⁴⁵Ti in the f7/2–p3/2–p1/2–f5/2 shell model with a surface delta force, spin 5/2

⁴⁵Ti is modelled as two protons and three neutrons outside an inert ⁴⁰Ca core, in the finite basis of the orbits 0f7/2, 1p3/2, 1p1/2 and 0f5/2 at ε = 0, 2.1, 4 and 6.5 MeV. They interact only through the surface delta force −4πA δ(Ω₁₂), with all radial integrals set to 1 and A = 0.4 MeV for pairs of isospin 0 and 0.5 MeV for isospin 1. Bound E, the lowest of the 3,063 levels with spin I = 5/2.

Bounds are rounded outwards (lower ones down, upper ones up). Gaps come from the printed numbers, and each set of other percentages is rounded to sum to 100%, counting any unlisted rest.

Some diagonal elements of the interaction V, in MeV:
f7/2–f7/2, J = 0…7: −2.00, −0.84, −0.48, −0.39, −0.23, −0.38, −0.12, −0.65
f7/2–p3/2, J = 2…5: −0.55, −0.61, −0.05, −1.07 (T = 0) and −1.03, 0, −0.32, 0 (T = 1)
p3/2–p3/2, J = 0…3: −1.00, −0.48, −0.20, −0.48
Between J = 0 pairs in f7/2, p3/2, p1/2, f5/2, V ≈ [−2.00, −1.41, −1.00, −1.73; −1.41, −1.00, −0.71, −1.22; −1.00, −0.71, −0.50, −0.87; −1.73, −1.22, −0.87, −1.50].

Average over all determinants of protons (f7/2)², neutrons (f7/2)³. Pair counts times means of the unrounded V, isospin 0 then 1, are 3.375·(−0.533) + 6.625·(−0.286) for f7/2–f7/2. With Σε = 0, this centroid, taken without regard to spin, is −3.69.

H is the sum over 10 pairs of V + (ε₁ + ε₂)/4, whose lowest eigenvalues, with their (J, T), are at least −3.944 (0, 1), −2.784 (1, 0), −2.259 (2, 1) and −1.870 (3, 0). So E ≥ 10·(−3.944) ≥ −39.44. By Sasaki's bound one pair state holds at most (5 − 1)/2 = 2 pairs, so filling the multiplets gives E ≥ 6·(−3.944) + 4·(−2.784) ≥ −34.80.

Minimizing ⟨H⟩ over two-body density matrices that obey necessary conditions gives a lower bound. Coupled to good angular momentum, the matrix has 195 entries, with ⟨I²⟩ = 35/4 (which fixes the spin only on average) and ⟨T²⟩ ≥ 3/4. D, Q and G require ⟨O†O⟩ ≥ 0 for O = aa, a†a† and a†a, and T1 and T2 require ⟨O†O + OO†⟩ ≥ 0 for a†a†a† and a†a†a, in blocks labelled by the rank and isospin of O. Where a row's optimum clearly violates a block not yet imposed, one is named.
conditions | blocks, largest size | E ≥ | gap | violated eigenvalue | time
D | 14, 8 | −27.87 | 234% | G(1, 0): −0.33 | 50 ms
DQ | 28, 8 | −27.87 | 234% | G(1, 0): −0.33 | 90 ms
DG | 30, 13 | −15.67 | 66% | T2(3/2, 1/2): −0.046 | 0.1 s
DQG | 44, 13 | −15.67 | 66% | T2(3/2, 1/2): −0.046 | 0.2 s
+T1 | 63, 61 | −15.67 | 66% | T2(3/2, 1/2): −0.046 | 2 s
+T2 | 84, 183 | −13.67 | 38% | – | 29 s
From above, diagonalization (18,045 states, 2 s) gives −10.92. So −13.67 ≤ E ≤ −10.92 MeV, with the lower bound from the +T2 row, whose own certificate isn't printed. Gaps to that upper bound are shares of 7.23 MeV, the trial state's gain below the centroid.

In the trial state, the DQG certificate's squares make up its gap of 4.75 MeV (G 73%, D 27%). Of its 16 G blocks, these matter most. Listed, from unrounded values, are the lowest eigenvalue at the DQ optimum, the MeV lost if the block is dropped, its squares' value in the trial state, and the main transitions in its leading square.
block | eigenvalue | loss | value | transitions
(3, 0) | −0.33 | 0.92 | 1.34 | 26% f5/2→f5/2, 25% f5/2→f7/2, 17% p1/2→f7/2
(1, 0) | −0.33 | 0.35 | 0.28 | 42% f5/2→f7/2, 35% f5/2→f5/2, 7% p1/2→p3/2
(5, 0) | −0.27 | 0.16 | 0.58 | 45% f7/2→f7/2, 27% p3/2→f7/2, 14% f7/2→p3/2
(2, 0) | −0.28 | 0.12 | 0.42 | 31% f5/2→p3/2, 22% f5/2→p1/2, 14% f5/2→f7/2
(1, 1) | −0.26 | 0.12 | 0.33 | 48% f5/2→f7/2, 13% p1/2→p3/2, 11% f5/2→f5/2
(2, 1) | −0.03 | 0.046 | 0.21 | 23% f5/2→p1/2, 22% f5/2→p3/2, 18% p3/2→f7/2
(4, 0) | −0.27 | 0.019 | 0.13 | 50% f5/2→p3/2, 33% f5/2→f7/2, 12% p3/2→f5/2
(3, 1) | −0.04 | 0.0080 | 0.20 | 24% f5/2→f7/2, 23% p1/2→f7/2, 14% p3/2→p3/2

The orbits' occupations (uncertified), and the number of pairs in the fullest J = 0 isotriplet:
optimum | f7/2 | p3/2 | p1/2 | f5/2 | pairs
DQ | 3.30 | 0.88 | 0.33 | 0.49 | 6.64
DQG | 3.44 | 1.02 | 0.25 | 0.30 | 2.15
+T1 | 3.44 | 1.02 | 0.25 | 0.30 | 2.15
+T2 | 3.66 | 0.89 | 0.21 | 0.24 | 1.53
diagonalization | 3.62 | 0.99 | 0.20 | 0.18 | 0.74

The lowest level of each of these spins, with the same H, has these two lower bounds and upper bound:
I | DQG | +T2 | E ≤
1/2 | −15.92 | −13.94 | −8.74
3/2 | −15.84 | −13.86 | −10.98
5/2 | −15.67 | −13.67 | −10.92
7/2 | −15.41 | −13.40 | −10.95
9/2 | −15.05 | −13.03 | −9.98
11/2 | −14.59 | −12.55 | −9.68
13/2 | −14.02 | −11.97 | −8.60
These figures can't order I = 1/2, 5/2, 7/2, 9/2, 11/2 or 13/2 against I = 3/2.